Pairing of 6 active electrons in shells of a cubic grain: quasi-spin bounds

The model keeps six levels at ε = 0, 3, 6, 8, 9, 11 (in model units), with room for Ω = 1, 3, 3, 3, 1, 6 time-reversed pairs. All 6 electrons are paired (seniority 0). With p_j pairs in level j, and S₊ = Σ S_j₊ creating a pair in any state,
H = 6 p₂ + 12 p₃ + 16 p₄ + 18 p₅ + 22 p₆ − G S₊S₋, G = 0.6.
Bound the lowest energy E in this sector.

Bounds are rounded outwards (lower ones down, upper ones up), and the terms that go into them to the safe side. Gaps come from the printed numbers, unless stated otherwise.

The levels are quasi-spins 1/2, 3/2, 3/2, 3/2, 1/2, 3, with S_j₊S_j₋ = p_j(Ω_j − p_j + 1). The Fermi sea p = (1, 2, 0, 0, 0, 0) gives E ≤ 12 − 0.6·(1·1 + 2·2) = 9. The total quasi-spin is ≤ 17/2, so its Casimir gives S₊S₋ ≤ 3·15 = 45 and E ≥ 12 − 0.6·45 = −15. The state φ that attains 45 fills each level to 3/17, and has energy (3/17)·252 − 27 ≤ 17.48.

Schur complement. The state φ draws 3 of 17 places without replacement, so its energy variance is (3·14/16)·[4536/17 − (252/17)²] ≤ 123.603. Orthogonal to φ the quasi-spin is ≤ 15/2, so S₊S₋ ≤ 2·14 and H ≥ 12 − 0.6·28 = −4.8. With φ's energy rounded down, the lower root of (17.47 − E)(−4.8 − E) = 123.603 gives E ≥ −9.41.

Pair vibrations (RPA). Close the lowest level, with one pair and energy 0. Let b = S_j₋/√Ω_j above and S_j₊/√Ω_j below. Then b†b is at most the number of excitations and [b, b†] ≤ 1, so Bogoliubov's sum of squares for true bosons, if stable, still bounds H from below. Give the bosons the coupling 0.44, and bound the other 0.16 of G by the Casimir. The modes solve
1/z + 3/(6 − z) + 3/(12 − z) + 3/(16 − z) + 1/(18 − z) + 6/(22 − z) = 1/0.44.
At z = 2.975 the left side is at most 0.33614 + 0.99174 + 0.33241 + 0.23033 + 0.06656 + 0.31538 < 1/0.44, so this chemical potential is stable, and the root below that is ≤ 1.229. Its shift from the closed level gives the zero-point energy, and the two extra pairs count at the chemical potential, so E ≥ 0 + 2·2.975 − (1.229 − 0) − 0.16·45 ≥ −2.48.

Two-level pieces. Write H as a sum of five pieces, each with one step of the spectrum and a share of G, so that E is at least the sum of their minima. With q pairs above level k, a piece is tridiagonal in q, for two quasi-spins that Perron–Frobenius makes maximal.
k | piece | quasi-spins | q | lowest ≥
1 | 6 q − 0.006 S₊S₋ | 1/2, 8 | 2 to 3 | 11.813
2 | 6 q − 0.33 S₊S₋ | 2, 13/2 | 0 to 3 | −5.208
3 | 4 q − 0.168 S₊S₋ | 7/2, 5 | 0 to 3 | −3.814
4 | 2 q − 0.042 S₊S₋ | 5, 7/2 | 0 to 3 | −1.156
5 | 4 q − 0.054 S₊S₋ | 11/2, 3 | 0 to 3 | −1.574
Piece 1 has diagonal (11.814, 17.748) and off-diagonal −0.006·(√42). Shifted by −11.813, its pivots are 0.00100, 4.4 > 0.
Piece 2 has diagonal (−1.98, −0.27, 2.76, 7.11) and off-diagonal −0.33·(√78, 12, √132). Shifted by 5.208, its pivots are 3.23, 2.31, 1.17, 0.025 > 0.
Piece 3 has diagonal (−2.52, 0.304, 3.8, 7.968) and off-diagonal −0.168·(√150, √216, √168). Shifted by 3.814, its pivots are 1.29, 0.846, 0.410, 0.23 > 0.
Summing all five, E ≥ 0.06.

Barta. No off-diagonal element of H is positive, so E is at least the least local energy Hψ/ψ of any ψ > 0. With the amplitude Π x_j^p_j on each placement of the 3 pairs, Hψ/ψ = Σ 2ε_j p_j − G[3 + (Σ p_j/x_j)(Σ (Ω_j − p_j) x_j)]. For x = 1, 0.5978, 0.2478, 0.187, 0.1665, 0.1367, the five lowest of the 44 fillings p and the highest are
(0, 0, 0, 0, 0, 3): 66 − 0.6·(3 + 21.946·4.6744) ≥ 2.64
(0, 0, 0, 3, 0, 0): 48 − 0.6·(3 + 16.043·4.5235) ≥ 2.65
(0, 0, 0, 2, 1, 0): 50 − 0.6·(3 + 16.702·4.544) ≥ 2.66
(0, 0, 3, 0, 0, 0): 36 − 0.6·(3 + 12.107·4.3411) ≥ 2.66
(1, 0, 2, 0, 0, 0): 24 − 0.6·(3 + 9.072·3.5889) ≥ 2.66
(0, 2, 0, 0, 0, 1): 34 − 0.6·(3 + 10.661·3.7522) ≥ 8.19
So E ≥ 2.64.

The projected BCS state (S₁₊ + 0.44 S₂₊ + 0.18 S₃₊ + 0.13 S₄₊ + 0.11 S₅₊ + 0.087 S₆₊)³|0⟩/3! has a squared norm of about 0.293, the t³ coefficient of (1 + t) (1 + 0.1936 t)³ (1 + 0.0324 t)³ (1 + 0.0169 t)³ (1 + 0.0121 t) (1 + 0.007569 t)⁶. It has ⟨p⟩ ≈ 0.856, 1.44, 0.325, 0.174, 0.0419, 0.159 and, from unrounded values, Σ 2ε_j⟨p_j⟩ ≤ 19.6028 and ⟨S₊S₋⟩ ≥ 25.8132, so E ≤ 19.6028 − 0.6·25.8132 ≤ 4.115. Barta's least and greatest local energies Hψ/ψ for a converged ψ > 0 (44 components, 20 ms) give 4.062 ≤ E ≤ 4.063, with ⟨p⟩ ≈ 0.858, 1.46, 0.323, 0.162, 0.0410, 0.155. That upper bound is a gain of 4.937 on the sea, of which this projected state misses 1.1%.

The column G = 0.6 gives the gap from each lower bound above to 4.063, as a share of that gain. The other two use their own gains, and retuned, unrounded bounds.
method | G = 0.15 | G = 0.6 | G = 2.4 | time
Casimir | 3389% | 386% | 44% | <1 ms
Schur | 4046% | 273% | 6.7% | <1 ms
bosons | 230% | 133% | 22% | 0.1 s
two-level pieces | 236% | 81% | 3.4% | 0.1 s
Barta | 129% | 29% | 0.77% | 40 ms